Bazley's bounds for two particles on a sphere around a magnetic monopole, with dipolar repulsion

Two charged particles on a sphere that is pierced evenly by one flux quantum have H = ½(π₁² + π₂²) + V, with V = 30/r³ along the chord r, for unit radius. The π are kinetic momenta, every Landau level is kept, and there is no Zeeman term. E is the lowest level with total angular momentum 0, whose states are spatially antisymmetric.

Bounds are rounded outwards (lower ones down, upper ones up); a tiny safety margin can shift even round values. Gaps come from the printed numbers.

Write the state as f(r) times the free state in the lowest Landau level. On f, H = 1/2 + K + V, and means ⟨…⟩ have the weight r³ on [0, 2]. Here Krᵏ = ¼k(k + 4) rᵏ − k(k + 2) rᵏ⁻², so Kr² = −8 + 3r² and Kr⁴ = −24r² + 8r⁴. ⟨Krᵏ⟩ = 0 and ⟨r⟩ = 8/5 give ⟨r⁻³⟩ = 1/2, ⟨r⁻¹⟩ = 2/3, ⟨r²⟩ = 8/3, ⟨r³⟩ = 32/7, ⟨r⁴⟩ = 8, ⟨r⁵⟩ = 128/9, ⟨r⁶⟩ = 128/5, ⟨r⁷⟩ = 512/11, ⟨r⁸⟩ = 256/3, ⟨r⁹⟩ = 2048/13 and ⟨r¹¹⟩ = 8192/15.

K has eigenfunctions f₀ = 1, f₁ = 1 − (3/8)r² and f₂ = 1 − r² + (5/24)r⁴, at 0, 3 and 8, and ⟨f₁²⟩ = ⟨1 − (3/4)r² + (9/64)r⁴⟩ = 1 − 2 + 9/8 = 1/8 and ⟨f₂²⟩ = ⟨1 − 2r² + (17/12)r⁴ − (5/12)r⁶ + (25/576)r⁸⟩ = 1 − 16/3 + 34/3 − 32/3 + 100/27 = 1/27. If P projects on the first n, Schwarz's inequality gives Bazley's V ≥ P(PV⁻¹P)⁻¹P. K plus this smaller operator is an n × n matrix with all other levels untouched, so its levels are lower bounds. V⁻¹ = r³/30 needs
⟨f₀|r³|f₀⟩ = ⟨r³⟩ = 32/7
⟨f₀|r³|f₁⟩ = ⟨r³ − (3/8)r⁵⟩ = 32/7 − 16/3 = −16/21
⟨f₁|r³|f₁⟩ = ⟨r³ − (3/4)r⁵ + (9/64)r⁷⟩ = 32/7 − 32/3 + 72/11 = 104/231
⟨f₀|r³|f₂⟩ = ⟨r³ − r⁵ + (5/24)r⁷⟩ = 32/7 − 128/9 + 320/33 = 32/693
⟨f₁|r³|f₂⟩ = ⟨r³ − (11/8)r⁵ + (7/12)r⁷ − (5/64)r⁹⟩ = 32/7 − 176/9 + 896/33 − 160/13 = −1264/9009
⟨f₂|r³|f₂⟩ = ⟨r³ − 2r⁵ + (17/12)r⁷ − (5/12)r⁹ + (25/576)r¹¹⟩ = 32/7 − 256/9 + 2176/33 − 2560/39 + 640/27 = 3488/27027.
Normalized, V⁻¹ ≈ [[0.1524, −0.07183, 0.007998], [−0.07183, 0.1201, −0.06873], [0.007998, −0.06873, 0.1162]], which is inverted before rounding.
n = 1 gives the level 30/(32/7) ≈ 6.563, but f₁ stays at 3, so only E − 1/2 ≥ 3.
For n = 2, inverting and adding K gives [[9.1406, 5.4690], [5.4690, 14.6016]], with lowest eigenvalue 11.8711 − √(2.7305² + 5.4690²) ≈ 5.758 < 8, so E − 1/2 ≥ 5.758.
For n = 3, inverting and adding K gives [[10.514, 8.887, 4.535], [8.887, 23.109, 11.288], [4.535, 11.288, 22.977]], with lowest eigenvalue 5.792 < 15, so E − 1/2 ≥ 5.792.

From above, ⟨1/r³ − (3/8)/r⟩ = 1/2 − 1/4 = 1/4 and ⟨1/r³ − (3/4)/r + (9/64)r⟩ = 1/2 − 1/2 + 9/40 = 9/40 give the Ritz matrix [[15.0000, 21.2132], [21.2132, 57.0000]], with lowest eigenvalue 36 − √(21² + 21.2132²) ≈ 6.150. Here are the bounds on E − 1/2, with gaps relative to V's shift of this level, about 5.79.
n | lower | upper | gap
1 | 3.000 | 15.001 | 207%
2 | 5.758 | 6.151 | 6.8%
4 | 5.79229 | 5.79244 | 0.0026%
8 | 5.79230249 | 5.79230316 | 1.2×10⁻⁵%
16 | 5.79230278335 | 5.79230278354 | 3.3×10⁻⁹%
Inner projections and Rayleigh–Ritz on 12 powers of r, odd ones included (70 ms), give 5.79230278337 ≤ E − 1/2 ≤ 5.79230278357. Altogether 6.29230278337 ≤ E ≤ 6.29230278354.